A donor in a flat parabolic dot

The confinement has ω_x = 0.1 and ω_y = 0.25. In effective atomic units and without spin, H = ½p² + 0.005x² + 0.03125y² − 1/r. Enclose E, the lowest level with odd parity under x → −x and even parity under y → −y, in the 2D continuum.

Bounds, including intermediate ones, are rounded outwards (lower ones down, upper ones up), and each ε up to which W ≥ 0 is proved is rounded down. Gaps and percentages come from the printed numbers.

Expanded, H = H₀ − 1/r with H₀ = ½p² + 0.005x² + 0.03125y². Its normal modes have Ω = 0.1 along x, with one quantum of 0.1 for the odd parity; Ω = 0.25 along y. So its spectrum in the sector starts at E₀ = 0.275.

Dropping the harmonic terms leaves the Coulomb level n = 3/2, so E ≥ −2/9. Giving 0.41p² to the attraction puts its level n = 3/2 at −(2/9)/0.82. Then H₀ − 0.41p² starts at 0.275·√0.18 ≥ 0.1166. Together, E ≥ −0.1545. From above, the trial function r e^(−λr) with n, abs(m) = 3/2, 1 has ⟨H⟩ = 0.5λ² − (2/3)λ + 0.0578125/λ², and λ = 0.85 gives E ≤ −0.1253.

To prove E ≥ ε, show that H − ε has no negative eigenvalue. For a share t of the kinetic energy, write H − ε = [t(p² + λ²)/2 − 1/r] + W. The bracket is diagonal in the Sturmians, which are Coulomb functions with the common exponent λ and ⟨1/r⟩ = 1. Its entries are tλn − 1, with n = radial nodes + |m| + ½, so only the first few are negative. If W ≥ 0, then W ≥ WP(PWP)⁻¹PW for any projector P (Aronszajn), and with P on a few Sturmians that leaves a finite matrix. For one function φ, with w = ⟨s, Wφ⟩ on each Sturmian s, the determinant changes sign, so that one negative eigenvalue is lifted, if ⟨φ, Wφ⟩ + Σw²/(tλn − 1) < 0. Sturmians left out of a table have w = 0.

Take t = 0.617, λ = 1 and ε = −0.1384. Then H₀ − 0.3085p² starts at 0.275·√0.383 ≥ 0.17018. That is at least ε + tλ²/2 = 0.1701, so W ≥ 0. For the single Sturmian φ with n, abs(m) = 3/2, 1,
  Wφ = [0.5745/r − 0.3616 + 0.005x² + 0.03125y²]φ.
The table has each operator's element between s and φ at λ = 1. By scaling, w is their sum with the weights −0.3616, 0.005 and 0.03125, plus 0.5745 for s = φ.
s (n, abs(m)) | overlap | x² | y² | w | tλn − 1 | w²/(tλn − 1)
3/2, 1 | 3/2 | 45/8 | 15/8 | 0.11882 | −0.0745 | −0.18951
5/2, 1 | −√3/2 | −45√3/8 | −15√3/8 | 0.16295 | 0.5425 | 0.048945
7/2, 1 | 0 | 45√6/16 | 15√6/16 | 0.10621 | 1.1595 | 0.0097288
7/2, 3 | 0 | 21√10/16 | −21√10/16 | −0.10895 | 1.1595 | 0.010237
9/2, 1 | 0 | −9√10/16 | −3√10/16 | −0.027423 | 1.7765 | 4.23e-4
9/2, 3 | 0 | −3√70/16 | 3√70/16 | 0.041179 | 1.7765 | 9.55e-4
The last column and ⟨φ, Wφ⟩ = 0.11882 add up to −4.0e-4 < 0. That lifts the bracket's only negative entry, so E ≥ −0.1384.

Now P takes all Sturmians with n ≤ N. The upper bound is Rayleigh–Ritz's in the same shells, with its own λ, and both are checked in interval arithmetic.
N | functions | λ | t | lower | upper | gap/binding | seconds, given λ
3/2 | 1 | 0.95 | 0.66 | −0.1384 | −0.125 | 0.033 | 0.02
5/2 | 2 | 0.9 | 0.707 | −0.13771 | −0.1305 | 0.018 | 0.03
7/2 | 4 | 1 | 0.615 | −0.13687 | −0.13611 | 0.0018 | 0.03
11/2 | 9 | 1.2 | 0.4684 | −0.136765 | −0.136696 | 1.7e-4 | 0.02
15/2 | 16 | 1.2 | 0.4684 | −0.13674598 | −0.1367432 | 6.8e-6 | 0.04
21/2 | 30 | 1.5 | 0.3227 | −0.136745255 | −0.136745178 | 1.9e-7 | 0.05
The binding energy obeys 0.411745178 ≤ E₀ − E ≤ 0.411745255, and relative gaps use its lower end. The earlier lower bounds fall short of the best upper one by 21% (free atom), 4.3% (shared kinetic energy) and 0.40% (one-function projection). For a host like ZnSe (mass 0.16, permittivity 9) the energy unit is 53.8 meV, so this level lies about 22.2 meV below E₀.

Perturbation theory from −2/9 adds 0.1301 at first order, and −0.1209 (|m| = 1) and −0.04936 (|m| = 3) at second order. Its total, −0.262, is below the best lower bound by 30% of the binding energy.

At N = 11/2 and λ = 1.2, a small t leaves more Sturmians with tλn < 1, and a large t makes W ≥ 0 fail sooner:
t | 1/(tλ) | W ≥ 0 is proved up to ε = | lower
0.05 | 16.7 | 0.2320 | none found
0.1 | 8.33 | 0.1888 | none found
0.3 | 2.78 | 0.0140 | −0.13701
0.4684 | 1.78 | −0.13675 | −0.136765
0.73 | 1.14 | −0.3828 | −0.383

The best Ritz function's moments (uncertified), with the first trial's in brackets, are ⟨1/r⟩ ≈ 0.543 (0.567), ⟨x²⟩ ≈ 5.39 (5.19) and ⟨y²⟩ ≈ 1.29 (1.73). The weights of abs(m) = 1, 3 and 5 are 0.99136, 0.00849 and 1.5e-4.

Varying a factor on the confining frequencies:
factor | E₀ | binding at least | at most
0.3 | 0.0825 | 0.29400 | 0.29401
0.7 | 0.1925 | 0.36676 | 0.36679
1 | 0.275 | 0.41174 | 0.41175
1.4 | 0.385 | 0.46391 | 0.46392

The sector's lowest level of H + gy² is concave in g, and its slope is the mean ⟨y²⟩. So the chords between lower bounds at ±g and E ≤ −0.136745178 enclose that mean.
g | lower at g | lower at −g | mean ≥ | ≤
0.002 | −0.134182673 | −0.139357047 | 1.281 | 1.306
0.0001 | −0.136615992 | −0.136874665 | 1.2918 | 1.2949
0.00002 | −0.136719393 | −0.136771140 | 1.2892 | 1.2981